The saturation field of the spin-2 Heisenberg chain with biquadratic and bicubic exchange

Each site n ∈ ℤ has a spin Sₙ of length 2 (ħ = 1), and

H = H₀ − h Sᶻ_total, with H₀ = Σₙ [Sₙ·Sₙ₊₁ − 0.1 (Sₙ·Sₙ₊₁)² + 0.02 (Sₙ·Sₙ₊₁)³].

Bracket h_sat, the least h at which the polarized state is a ground state.

Bounds and percentage ranges are rounded outwards (lower ends down, upper ends up), sometimes with a tiny safety margin. Excesses come from the printed numbers.

The polarized state has ⟨H₀⟩ = 4 − 0.1 × 16 + 0.02 × 64 = 3.68 per site. A magnon (one spin lowered by a step) of momentum k costs h + T(k), with T(k) = −3.68 + 3.68 cos k.

With u = cos k, h + T = h + 3.68u − 3.68. This is h at k = 0 and h − 7.36 at k = π. Over all k, the largest root in h occurs at k = π. Below it a magnon lowers the energy, so h_sat ≥ h₁ = 7.36, where h + T = 3.68(u + 1).

N magnons that change H₀ by E prove h_sat ≥ −E/N. A site named twice is lowered twice. On Bloch sums of the magnon pairs S₁S₁, S₁S₂, S₁S₃ and S₁S₄ with momentum 0, H₀ changes by [[−9.28, 2.32√6, 0, 0], [2.32√6, −7.16, 3.68, 0], [0, 3.68, −7.36, 3.68], [0, 0, 3.68, −7.36]], with lowest level at most −15.0463, so h_sat ≥ 7.5231, above h₁. Each row below limits the span from the first magnon to the last, in sites, which cramps the larger N.

N | greatest span | states | momentum | mean span | h_sat ≥ | above h₁?
2 | 48 | 49 | 0 | 1.3 | 7.5973 | yes
3 | 24 | 325 | π | 1.2 | 8.0729 | yes
4 | 12 | 455 | 0 | 1.7 | 8.2414 | yes
5 | 8 | 494 | π | 3.6 | 8.1660 | yes
6 | 6 | 449 | 0 | 3.9 | 8.1324 | yes

The four magnons favour S₁S₁S₁S₁ (16%), S₁S₁S₁S₂ (11%) and S₁S₂S₂S₂ (11%), with the rest spread over other configurations. A matrix-product state of bond dimension 16 has ⟨H₀⟩ ≤ −4.28581 and ⟨Sᶻ⟩ ≥ 1.04431 per site, which gives h_sat ≥ (3.68 + 4.28581)/(2 − 1.04431) ≥ 8.3351.

From above, H is the sum of the translates of

K = S₁·S₂ − (1/10) (S₁·S₂)² + (1/50) (S₁·S₂)³ − h[(1/2) (Sᶻ₁ + Sᶻ₂)],

whose polarized state lies below all its states with 1, 2, 3 and 4 magnons beyond h ≈ 7.360, 8.120, 9.12000 and 8.800 respectively (no larger number needs more than the highest of these), so h_sat ≤ 9.12001. Longer runs of sites, and added terms that cancel between translates, give these upper bounds:

cluster | equal shares | best terms added | excess over 8.3351 | time
S₁S₂ | 9.12001 | 9.12001 | 9.4% | 0.1 s
S₁S₂S₃ | 10.660 | 8.739 | 4.8% | 0.2 s
S₁…S₄ | 10.193 | 8.564 | 2.7% | 1 s

So 8.3351 ≤ h_sat ≤ 8.564, which exceeds h₁ by 13.2 to 16.4%. The lower bound comes from the matrix-product state, and the upper from the row S₁…S₄, by separate certificates that are not printed.

With coupling g on (Sₙ·Sₙ₊₁)³, and 2, 3 and 4 magnons kept within spans of only 32, 16 and 10 sites, which can understate or hide their binding:

g | h₁ | reached at | from 2 to 4 magnons | best upper bound on S₁S₂S₃
0.01 | 6.08 | k = π | 7.0520 (N = 4) | 7.4725
0.03 | 8.64 | k = π | 9.4412 (N = 4) | 10.0106
0.04 | 9.92 | k = π | 10.6472 (N = 4) | 11.2857
0.06 | 12.48 | k = π | 13.0699 (N = 4) | 13.8424
0.08 | 15.04 | k = π | 15.5004 (N = 4) | 16.4040